Slowest relaxation of a stirred mixture of 4 species

N particles react by
A + C ⇌ A + D, k = 2 forward, 1 back
A + C ⇌ 2B, k = 9 forward, 2 back
2C ⇌ C + D, k = 2 forward, 1 back
C + D ⇌ 2D, k = 2 forward, 1 back
at rates k·nn′/N, or k·n(n − 1)/N for like reactants. Bound the master equation's least nonzero decay rate Δ, over all compositions, as N → ∞.

All bounds are rounded outwards (lower ones down, upper ones up). The percentage width comes from the printed bounds.

Write dp/dt = −Hp/N. Detailed balance holds at A:B:C:D = 2:3:1:2, so H is similar to a sum of positive terms hᵢⱼ, one for each pair of particles. It conserves n(B) + 2n(C) + 2n(D). Two particles: H = [[11,−1,−4], [−2,1,0], [−9,0,4]] on AC,AD,BB; H = [[4,−1,0], [−4,3,−2], [0,−2,2]] on CC,CD,DD; and H = 0 on any other pair. So a pair term has norm at most 14.558.

Upper bounds. The fractions obey a′ = −9ac + 2b², b′ = 18ac − 4b², c′ = −11ac + ad + 2b² − 2c² − cd + d², d′ = 2ac − ad + 2c² + cd − d². Near an equilibrium, linear observables are eigenfunctions up to an error of order 1/√N, so each nonzero eigenvalue x of the linearized dynamics is at least Δ. Among the species present, its matrix is minus the Jacobian. For absent species it is instead minus the rate matrix of one such particle in that background, which counts as lost when a reaction leaves two of them. A search for equilibria with low x gave these examples. By composition A:B:C:D,
1:0:0:0 has [[0,0,0,0], [0,0,0,0], [0,0,11,−1], [0,0,−2,1]], x²(x² − 12x + 9) = 0, so Δ ≤ 6 − 3√3 ≤ 0.803848.
0:0:1:2 has [[3,0,0,0], [0,0,0,0], [0,0,2,−1], [0,0,−2,1]], x²(x − 3)² = 0, so Δ ≤ 3.
72:18:1:2 has [[3,−24,216,0], [−6,48,−432,0], [3,−24,266,−25], [0,0,−50,25]]/31, x²(961x² − 10602x + 9225) = 0, so Δ ≤ 0.9524.
2:3:1:2 has [[9,−12,18,0], [−18,24,−36,0], [9,−12,28,−5], [0,0,−10,5]]/8, x²(64x² − 528x + 585) = 0, so Δ ≤ (33 − 6√14)/8 ≤ 1.319.
1:3:2:4 has [[18,−12,9,0], [−36,24,−18,0], [18,−12,23,−7], [0,0,−14,7]]/10, x²(20x² − 144x + 189) = 0, so Δ ≤ (36 − 3√39)/10 ≤ 1.727.

Lower bounds. H² sums products of pair terms that coincide (≥ 0), share one particle (T) or are disjoint (R ≥ 0). If T + tR ≥ κH for n particles and some fixed t, averaging over the n-subsets of N particles gives T + tR(n − 3)/(N − 3) ≥ κH(N − 2)/(n − 2). For large N the left side is at most H², so Δ ≥ κ/(n − 2). For n = 3, κ is the least generalized eigenvalue away from the zero mode. On the classes of connected states on which H acts:
AAC,AAD,ABB: H = [[22,−2,−4], [−4,2,0], [−18,0,4]], T = [[246,−24,−44], [−48,6,8], [−198,18,36]], κ² − 12κ + 9 = 0, κ = 6 − 3√3
ABC,ABD,BBB: H = [[11,−1,−12], [−2,1,0], [−9,0,12]], T = [[72,0,−96], [0,0,0], [−72,0,96]], κ(κ − 8) = 0, κ = 0
ACC,ACD,ADD,BBC,BBD: H = [[26,−2,0,−4,0], [−8,15,−4,0,−4], [0,−4,4,0,0], [−18,0,0,4,0], [0,−9,0,0,4]], T = [[426,−63,6,−60,8], [−252,114,−42,24,−16], [24,−42,18,0,8], [−270,27,0,36,0], [72,−36,18,0,0]], κ(2κ³ − 39κ² + 18κ + 972) = 0, κ = −4.331
BCC,BCD,BDD: H = [[4,−1,0], [−4,3,−2], [0,−2,2]], T = [[0,0,0], [0,0,0], [0,0,0]], κ² = 0, κ = 0
CCC,CCD,CDD,DDD: H = [[12,−2,0,0], [−12,10,−4,0], [0,−8,8,−6], [0,0,−4,6]], T = [[108,−30,6,0], [−180,102,−48,18], [72,−96,78,−54], [0,24,−36,36]], (κ − 3)(2κ − 15)(κ − 12) = 0, κ = 3
That proves nothing.
For n = 4, t = 1, κ is the least generalized eigenvalue away from the zero mode. On the worst classes of connected states on which H acts:
AAAC,AAAD,AABB: H = [[33,−3,−4], [−6,3,0], [−27,0,4]], T + R = [[738,−72,−88], [−144,18,16], [−594,54,72]], κ² − 24κ + 36 = 0, κ = 12 − 6√3
AABC,AABD,ABBB: H = [[22,−2,−12], [−4,2,0], [−18,0,12]], T + R = [[390,−24,−228], [−48,6,24], [−342,18,204]], κ² − 20κ + 33 = 0, κ = 10 − √67
AACC,AACD,AADD,ABBC,ABBD,BBBB: H = [[48,−3,0,−4,0,0], [−12,27,−6,0,−4,0], [0,−6,6,0,0,0], [−36,0,0,15,−1,−24], [0,−18,0,−2,5,0], [0,0,0,−9,0,24]], T + R = [[1828,−194,16,−192,16,96], [−776,532,−140,48,−68,0], [64,−140,52,0,16,0], [−1728,108,0,376,−8,−576], [288,−306,72,−16,44,0], [324,0,0,−216,0,480]], 13κ⁵ − 1037κ⁴ + 26442κ³ − 247128κ² + 598896κ − 321408 = 0, κ = 0.7515
ABCC,ABCD,ABDD,BBBC,BBBD: H = [[26,−2,0,−12,0], [−8,15,−4,0,−12], [0,−4,4,0,0], [−18,0,0,12,0], [0,−9,0,0,12]], T + R = [[570,−63,6,−276,24], [−252,186,−42,72,−144], [24,−42,18,0,24], [−414,27,0,204,0], [72,−108,18,0,96]], 2κ⁴ − 71κ³ + 626κ² − 876κ − 1008 = 0, κ = −0.7335
ACCC,ACCD,ACDD,ADDD,BBCC,BBCD,BBDD: H = [[45,−3,0,0,−4,0,0], [−18,33,−6,0,0,−4,0], [0,−12,21,−9,0,0,−4], [0,0,−6,9,0,0,0], [−27,0,0,0,8,−1,0], [0,−18,0,0,−4,7,−2], [0,0,−9,0,0,−2,6]], T + R = [[1650,−208,16,0,−152,16,0], [−1248,912,−276,48,80,−100,32], [192,−552,396,−204,0,48,−48], [0,64,−136,102,0,0,16], [−1026,90,0,0,104,−8,0], [432,−450,108,0,−32,60,−16], [0,144,−108,54,0,−16,16]], 163κ⁶ − 13160κ⁵ + 336204κ⁴ − 2981568κ³ + 6969504κ² − 5385600κ + 1188864 = 0, κ = 0.3740
That proves nothing.

Lower bounds on Δ as n grows. Knabe's version uses only the n-particle gap ε and the pair term's norm, and the other columns are κ/(n − 2):
n | largest matrix | gap ε of H ≥ | Knabe (ε − 14.558)/(n − 2) | t = 0 | t = 1 | t = 100 | seconds
3 | 5 | 1.36 | none | fails (≈ −4.3) | fails (≈ −4.3) | fails (≈ −4.3) | 0.02
4 | 7 | 2.934 | none | fails (≈ −0.83) | fails (≈ −0.37) | fails (≈ −0.37) | 0.02
5 | 9 | 4 | none | 0.121 | 0.555 | 0.803847 | 0.08
7 | 15 | 5.627 | none | 0.580 | 0.803847 | 0.803847 | 0.1
10 | 26 | 8.052 | none | 0.770 | 0.803847 | 0.803847 | 0.2
15 | 51 | 12.08 | none | 0.803847 | 0.803847 | 0.803847 | 0.3
25 | 126 | 20.12 | 0.241 | 0.803847 | 0.803847 | 0.803847 | 1

So 0.803847 ≤ Δ ≤ 0.803848, a width of under 0.001% of the upper bound. A worst state (uncertified) at n = 25, t = 100 has mean composition 96:<1:<1:4%, against 100:0:0:0% for the best equilibrium above.